Magnetization steps of spins 1 on a 14-site fragment of the honeycomb lattice

All 14 sites have spin s = 1. H = Σ J Sᵢ·Sⱼ over 13 bonds:
J = 1 on 1–3, 2–6, 3–4, 4–7, 5–6, 5–8, 7–8, 7–10, 8–11, 9–10, 9–13, 11–12, 12–14
Bound the lowest energy E(S) of each total spin. With M the total Sᶻ, which M are provably the ground state's in H − hM?

Bounds on E(S) are rounded outwards (lower ones down, upper ones up), and the largest ε is rounded up. Gaps, steps and percentages come from the printed numbers.

The polarized state has E(14) = 13×1 = 13. A magnon Σ uᵢS⁻ᵢ lowers this by ε if εuᵢ = Σⱼ J sⱼ(uᵢ − uⱼ). Here Σⱼ J sⱼ is 1 on {1,2,13,14}, 2 on {3,4,5,6,9,10,11,12} and 3 on {7,8}, which leads to ε(ε³ − 5ε² + 6ε − 1)²(ε³ − 7ε² + 14ε − 7)(ε⁴ − 9ε³ + 24ε² − 19ε + 2) = 0. The largest ε is the top root of ε⁴ − 9ε³ + 24ε² − 19ε + 2, just under 4.8225. With each spin split into 2s spins 1/2, magnons are bosons whose hard cores and SᶻSᶻ repulsion (J > 0) only raise the energy, so E(14 − k) ≥ 13 − 4.8225k, and ε is the saturation field.

For S = 5, split H − (11/7)M into solvable pieces, whose minima add up to a lower bound. S(A) sums the spins on the sites A, and a ⊗ b → c gives the sizes of two spins and of their sum. M′ is a piece's own M:
  (3/7) S₁·S₃ − (3/7)M′ is least at 1 ⊗ 1 → 0: (3/7)×(−2) − (3/7)×0 = −6/7; likewise S₂·S₆, S₉·S₁₃ and S₁₂·S₁₄
  (3/7) S₄·S₇ − (3/7)M′ is least at 1 ⊗ 1 → 0: (3/7)×(−2) − (3/7)×0 = −6/7; likewise S₅·S₈, S₇·S₁₀ and S₈·S₁₁
  (5/7) S₇·S₈ − (5/7)M′ is least at 1 ⊗ 1 → 0: (5/7)×(−2) − (5/7)×0 = −10/7
  (4/7) S₃·S(1,4) − (8/7)M′ is least at 1 ⊗ 2 → 1: (4/7)×(−3) − (8/7)×1 = −20/7; likewise S₆·S(2,5), S₉·S(10,13) and S₁₂·S(11,14)
  (3/7) S₄·S(3,7) is least at 1 ⊗ 2 → 1: (3/7)×(−3) = −9/7; likewise S₅·S(6,8), S₁₀·S(7,9) and S₁₁·S(8,12)
  (1/7) S₇·S(4,8,10) is least at 1 ⊗ 3 → 2: (1/7)×(−4) = −4/7; likewise S₈·S(5,7,11)
Bonds in several pieces get their full J: 4/7 + 3/7 = 1 on 1–3, 3–4; 2×3/7 + 1/7 = 1 on 4–7; 5/7 + 2×1/7 = 1 on 7–8 (and bonds equivalent by symmetry). The pieces' fields total 8/7 + 3/7 = 11/7 on 1…6, 9…14; 5/7 + 2×3/7 = 11/7 on 7, 8. The sum is −4×6/7 − 4×6/7 − 10/7 − 4×20/7 − 4×9/7 − 2×4/7 = −26, so at M = S, E(S) ≥ −26 + (11/7)S.

A moment bound minimizes ⟨H⟩ requiring only ⟨O†O⟩ ≥ 0 for spin polynomials O of a given degree (at degree 3, scalars and vectors on connected sites), and that S² acts as S(S+1) in the moments used. From degree 2 it also uses two facts about a sector's lowest state: ⟨[H, Sᵢ·Sⱼ×Sₖ]⟩ = 0, and ⟨[O, [H, O]]⟩ ≥ 0 for O = Σ c Sᵢ·Sⱼ. At S = 5 the sizes are 22 (<0.1 s), 704 (1 s) and 1053 (2 s) moments. Certified bounds on E(S), with the pieces retuned for each S:
S | multiplets | magnons ≥ | pieces ≥ | degree 1 ≥ | degree 2 ≥ | degree 3 ≥ | trial ≤
13 | 13 | 8.177 | 8.000 | −4.440 | 8.067 | 8.177 | 8.178
12 | 91 | 3.355 | 3.000 | −7.833 | 3.903 | 4.153 | 4.197
11 | 441 | −1.468 | −1.000 | −10.932 | 0.257 | 0.615 | 0.732
10 | 1638 | −6.290 | −5.000 | −13.744 | −3.018 | −2.631 | −2.456
9 | 4914 | −11.113 | −9.000 | −16.272 | −5.974 | −5.603 | −5.395
8 | 12,285 | −15.935 | −11.715 | −18.517 | −8.633 | −8.284 | −8.058
7 | 26,091 | −20.758 | −14.143 | −20.475 | −11.007 | −10.657 | −10.409
6 | 47,619 | −25.580 | −16.400 | −22.137 | −13.097 | −12.742 | −12.491
5 | 75,075 | −30.403 | −18.143 | −23.488 | −14.901 | −14.575 | −14.340
4 | 102,102 | −35.225 | −19.000 | −24.509 | −16.393 | −16.142 | −15.927
3 | 118,482 | −40.048 | −19.000 | −25.204 | −17.453 | −17.281 | −17.142
2 | 113,841 | −44.870 | −19.000 | −25.637 | −17.927 | −17.810 | −17.731
1 | 83,097 | −49.693 | −19.000 | −25.886 | −18.077 | −17.987 | −17.940
0 | 30,537 | −54.515 | −19.000 | −26.001 | −18.132 | −18.054 | −18.028

Relative to the spectrum's width, about 13 + 18.028 = 31.028, the worst gaps to the trial energies are 118% for magnons (at S = 0), 13% for pieces (at S = 6), 41% for degree 1 (at S = 13), 2.0% for degree 2 (at S = 6) and 0.81% for degree 3 (at S = 6).

M = S is lowest wherever its trial energy − hS is below the lower bound − hS′ of every other spin S′. That proves these steps below saturation:
  M = 0 between h = 0 and −17.987 + 18.028 = 0.041
  M = 1 between h = −17.94 + 18.054 = 0.114 and −17.81 + 17.94 = 0.13
  M = 2 between h = −17.731 + 17.987 = 0.256 and −17.281 + 17.731 = 0.45
  M = 3 between h = −17.142 + 17.81 = 0.668 and −16.142 + 17.142 = 1
  M = 11 between h = 0.732 + 2.631 = 3.363 and 4.153 − 0.732 = 3.421
  M = 12 between h = 4.197 − 0.615 = 3.582 and 8.177 − 4.197 = 3.98
  M = 13 between h = 8.178 − 4.153 = 4.025 and 13 − 8.178 = 4.822
The widest of these, at 13/14 of the full M, spans 17% of the saturation field. The table leaves M = 4, 5, 6, 7, 8, 9 and 10 undecided. The graph is bipartite, so Lieb–Mattis gives S = 0 at h = 0 without any numerics.